Temple and Schur bounds for Ni₅ as a 5-site fragment of the triangular lattice

All 5 sites are Ni²⁺ (s = 1). H = Σ J Sᵢ·Sⱼ over 6 bonds (model values, cm⁻¹):
J = 20 on 1–2, 3–4
J = 18 on 1–3, 2–4
J = −5 on 3–5
J = −4 on 2–3
Bound E(S), the lowest energy of total spin S, and find the ground state's spin.

Bounds are rounded outwards (lower ones down, upper ones up), and the squared elements w and the terms of Schur's sum are rounded up. Errors and differences come from the printed numbers.

With S(…) summing spins, H is H₀ = −4 S₂·S₃ + 18 S(1,4)·S(2,3) plus V = 2 S₁·S₂ + 2 S₃·S₄ − 5 S₃·S₅. If S(1,4), S(2,3) and S(1,2,3,4) have spins a, b and c, H₀ has Kambe's levels ε = −9 a(a+1) − 11 b(b+1) + 9 c(c+1) + 8. Piece by piece,
  2 S₁·S₂ ≥ −2×1×(1 + 1) = −4
  2 S₃·S₄ ≥ −2×1×(1 + 1) = −4
  −5 S₃·S₅ ≥ −5×1×1 = −5
So V ≥ −4 − 4 − 5 = −13.

By Weyl, a sector's nth level is at least its nth ε − 13; ρ is this bound for n = 2. Its first Kambe state has ⟨H⟩ = η ≥ E, where each bond of V adds J × projection factors × the dot product of the groups it joins. V's squared elements w to other states follow from 6j symbols, and only nonzero ones are listed. Temple gives E ≥ η − Σw/(ρ − η) if η < ρ. The Schur complement gives E ≥ L if L < ρ and Σ w/(ε − 13 − L) ≤ η − L.

S = 1, 15 multiplets: (a, b, c) = (2, 2, 0) at ε = −112, (2, 2, 1) at −94, (1, 2, 1) at −58, (2, 2, 2) at −58, …
  η = −112 + 2×(1/2)×(1/2)×(−6) + 2×(1/2)×(1/2)×(−6) + 0 = −118, and ρ = −107.
  To (2, 2, 1) at −94: w = 5²×1 = 25
  To (2, 1, 1) at −50: w = 5²×1/3 < 8.334
  To (1, 1, 0) at −32: w = (2 + 2)²×5/12 < 6.667
  Temple: E ≥ −118 − 40.001/11 ≥ −121.64.
  Schur: L = −120.14 works, as 25/13.14 + 8.334/57.14 + 6.667/75.14 ≤ 1.903 + 0.146 + 0.089 = 2.138 ≤ 2.14.

S = 2, 15 multiplets: (a, b, c) = (2, 2, 1) at ε = −94, (1, 2, 1) at −58, (2, 2, 2) at −58, (2, 1, 1) at −50, …
  η = −94 + 2×(1/2)×(1/2)×(−5) + 2×(1/2)×(1/2)×(−5) − 5×(1/4) = −100.25, and ρ = −71.
  To (2, 2, 2) at −58: w = 5²×63/80 < 19.69
  To (2, 1, 1) at −50: w = (2 − 2 + 5)²×3/16 = 4.6875
  To (1, 1, 1) at −14: w = (2 + 2)²×5/16 = 5
  To (2, 1, 2) at −14: w = 5²×9/80 = 2.8125
  Temple: E ≥ −100.25 − 32.19/29.25 ≥ −101.36.
  Schur: L = −101.14 works, as 19.69/30.14 + 4.6875/38.14 + 5/74.14 + 2.8125/74.14 ≤ 0.654 + 0.123 + 0.068 + 0.038 = 0.883 ≤ 0.89.

S = 0, 6 multiplets: (a, b, c) = (2, 2, 1) at ε = −94, (1, 2, 1) at −58, (2, 1, 1) at −50, (1, 1, 1) at −14, …
  η = −94 + 2×(1/2)×(1/2)×(−5) + 2×(1/2)×(1/2)×(−5) − 5×(1/4)×(−2) = −96.5, and ρ = −71.
  To (2, 1, 1) at −50: w = (2 − 2 − 2×5)²×3/16 = 18.75
  To (1, 1, 1) at −14: w = (2 + 2)²×5/16 = 5
  Temple: E ≥ −96.5 − 23.75/25.5 ≥ −97.44.
  Schur: L = −97.13 works, as 18.75/34.13 + 5/70.13 ≤ 0.55 + 0.072 = 0.622 ≤ 0.63.

Diagonalization certifies −119.33683 ≤ E(1) ≤ −119.33682. Errors from that upper end, relative to η − E ≈ −118 + 119.33682 = 1.33682, with Schur and Ritz keeping the lowest Kambe states exactly:
  Weyl: ≥ −125 (424%)
  Temple: ≥ −121.64 (172%)
  1 state: ≥ −120.14 (60%), ≤ −118 (100%)
  2 states: ≥ −119.364 (2.0%), ≤ −119.16 (13%)
  4 states: ≥ −119.360 (1.7%), ≤ −119.17 (12%)
  5 states: ≥ −119.348 (0.84%), ≤ −119.257 (6.0%)
  9 states: ≥ −119.33689 (<0.01%), ≤ −119.33633 (0.037%)
Second-order perturbation theory, −118 − 25/18 − 8.334/62 − 6.667/80 ≈ −119.61, is too low by 20% of η − E.

For other spins Weyl gives E(3) ≥ −71 from (2, 2, 2), E(4) ≥ −17 from (2, 2, 3), E(5) ≥ 55 from (2, 2, 4). So S = 1 is lowest, by between −101.14 + 119.33682 = 18.19682 and −100.25 + 119.33683 = 19.08683 cm⁻¹.